Is there a complete gap above band 3 of a hexagonal lattice with plane group p31m?

An atom in the infinite continuum has H = −∇² + V with

V = 2 [cos x + cos y + cos(x − y)] − 1.5 [sin(2x − y) − sin(x − 2y) − sin(x + y)] + 0.6 [cos 3x + cos 3y + cos(3x − 3y)].

The coordinates are the phases bᵢ·r of the cell's reciprocal basis, so ∇² = ∂x² + ∂x∂y + ∂y², with energies in units of ħ²b₁²/2m. Reciprocal vectors G = (h, j) have integer entries, and |G|² = h² + hj + j². Bound Δ = min E₄(k) − max E₃(k), over the whole Brillouin zone of the primitive cell.

Bounds are rounded outwards (lower ones down, upper ones up), and squared distances are rounded up. Percentages and bounds on Δ come from the printed numbers, unless marked “before rounding” or “by slope”.

Term by term V ≥ −(2×3 + 1.5×3 + 0.6×3) = −12.3, and subdividing the cell proves V ≥ v = −4.12. Treated as separate oscillators (uncertified), the wells give no gap above band 3, to the digits shown.

well at (in units of π) | per primitive cell | V | curvatures κ | quanta √(2κ) | lowest level
(0.24, 1.26) | 6 | −4.12 | 3.84, 7.71 | 2.77, 3.93 | −0.77

Symmetry and time reversal leave 1/12 of the zone, a triangle with corners Γ = (0, 0), M = (1/2, 0) and K = (1/3, 1/3), where |k|² ≤ 1/3. Plane waves up to a cutoff give upper bounds. On the rest H(k) ≥ d(G) = (|G| − |k|max)² − 4.12. If every d exceeds −0.5, subtracting Σ V|G⟩⟨G|V/(d + 0.5) over them (Schur) gives a lower matrix, whose levels below −0.5 are lower bounds at every k. Where a coarse search puts the edges, the two matrices give:

G² up to | waves | least d | E₃ at Γ | E₄ at Γ
3 | 13 | (√4 − 0.577)² − 4.12 ≈ −2.1 | ≤ −1.115, no lower bound | ≤ −0.999, no lower bound
4 | 19 | (√7 − 0.577)² − 4.12 ≈ 0.2 | [−5.826, −1.331] | [−4.138, −1.096]
13 | 55 | (√16 − 0.577)² − 4.12 ≈ 7.6 | [−1.487, −1.475] | [−1.2654, −1.2584]
27 | 97 | (√28 − 0.577)² − 4.12 ≈ 18.1 | [−1.48106, −1.48087] | [−1.26197, −1.26170]
49 | 187 | (√52 − 0.577)² − 4.12 ≈ 39.9 | [−1.480991, −1.480989] | [−1.261884, −1.261882]

With 187 waves, the symmetry points and corners show that Δ ≤ −1.261 + 1.481 = 0.22:

k | levels for V = 0 | lower bands, roughly | E₃ | E₄
Γ | 0, 1 (×6) | −2.05, −1.48 | [−1.481, −1.480] | [−1.262, −1.261]
M | 1/4 (×2), 3/4 (×2) | −1.95, −1.80 | [−1.485, −1.484] | [−0.783, −0.782]
K | 1/3 (×3), 4/3 (×3) | −1.88, −1.88 | [−1.487, −1.486] | [−0.598, −0.597]

In between, use that H(k) − |k|² is affine in k. Cut the domain into six cells and freeze the three lowest states of each centre. Their top Ritz value is at least E₃ and convex in k, so the corners prove E₃ ≤ −1.428:

corners | top Ritz value there
Γ, (1/8, 0), (1/12, 1/12) | −1.446, −1.475, −1.474
(1/12, 1/12), (1/4, 0), (1/6, 1/6) | −1.470, −1.462, −1.470
(1/8, 0), (1/4, 0), (1/12, 1/12) | −1.477, −1.472, −1.467
(1/6, 1/6), (1/3, 1/12), K | −1.462, −1.463, −1.444
(1/4, 0), M, (1/6, 1/6) | −1.469, −1.447, −1.446
(1/3, 1/12), M, K | −1.471, −1.448, −1.428

For E₄, cut the domain afresh, and in each cell add to the lower matrix a large multiple of the projector on the centre's three lowest states. That has rank three, so the least eigenvalue μ is still at most E₄. For any point c, μ − |k − c|² is concave in k, so its least value at the corners bounds the whole cell. With rounded entries this gives E₄ ≥ −1.282:

corners | μ there | c | squared distance to c | least difference
Γ, (1/8, 0), (1/24, 1/24) | −1.282, −1.188, −1.232 | Γ | 0, 0.016, 0.006 | −1.282
(1/24, 1/24), (1/8, 0), (1/12, 1/12) | −1.233, −1.184, −1.159 | (1/24, 1/24) | 0, 0.006, 0.006 | −1.233
(1/12, 1/12), (1/4, 0), (1/6, 1/6) | −1.161, −1.041, −0.980 | (1/12, 1/12) | 0, 0.021, 0.021 | −1.161
(1/8, 0), (1/4, 0), (1/12, 1/12) | −1.180, −1.030, −1.167 | (1/8, 0) | 0, 0.016, 0.006 | −1.180
(1/6, 1/6), M, K | −0.981, −0.827, −0.633 | (1/6, 1/6) | 0, 0.084, 0.084 | −0.981
(1/4, 0), M, (1/6, 1/6) | −1.029, −0.790, −1.000 | (1/4, 0) | 0, 0.063, 0.021 | −1.029

Conversely, E₃ ≥ −1.480991 at Γ and E₄ ≤ −1.261882 there too, so Δ ≤ 0.219109. The slack is the distance to that, as a share of its size. Now bisect the worst cell repeatedly, each half keeping its parent's bound if that is better. Here the corner values and distances aren't rounded. For comparison, the last column uses only that √(E + 4.12) has slope at most 1 in k, with at least as many cells.

cells | max E₃ ≤ | min E₄ ≥ | Δ ≥ | slack | time | Δ ≥, by slope
1 + 1 | −1.328 | −1.340 | −0.012 | 105% | 69 ms | −1.785
6 + 6 | −1.428 | −1.282 | 0.146 | 33% | 0.5 s | −0.588
24 + 24 | −1.469 | −1.262 | 0.207 | 5.5% | 2.3 s | −0.111
100 + 24 | −1.4797 | −1.2619 | 0.2178 | 0.60% | 3.3 s | 0.074
400 + 24 | −1.480978 | −1.261884 | 0.219094 | 0.0068% | 9.0 s | 0.151

So 0.219094 ≤ Δ ≤ 0.219109, and the gap is complete. Before rounding, the cutoff's uncertainty in the two levels behind the upper bound makes up 7.0% of this interval. Discarding the cells whose bounds rule them out puts the maximum within 0.14 of Γ and the minimum within 0.00029 of Γ, up to symmetry.

The same proof at other depths gives:

V scaled by | max E₃ | min E₄ | Δ
0.25 | [0.505, 0.507] | [0.505, 0.506] | [−0.002, 0.001]
0.5 | [−0.101, −0.100] | [−0.078, −0.077] | [0.022, 0.024]
0.75 | [−0.771, −0.769] | [−0.659, −0.658] | [0.110, 0.113]
1 | [−1.480991, −1.480978] | [−1.261884, −1.261882] | [0.219094, 0.219109]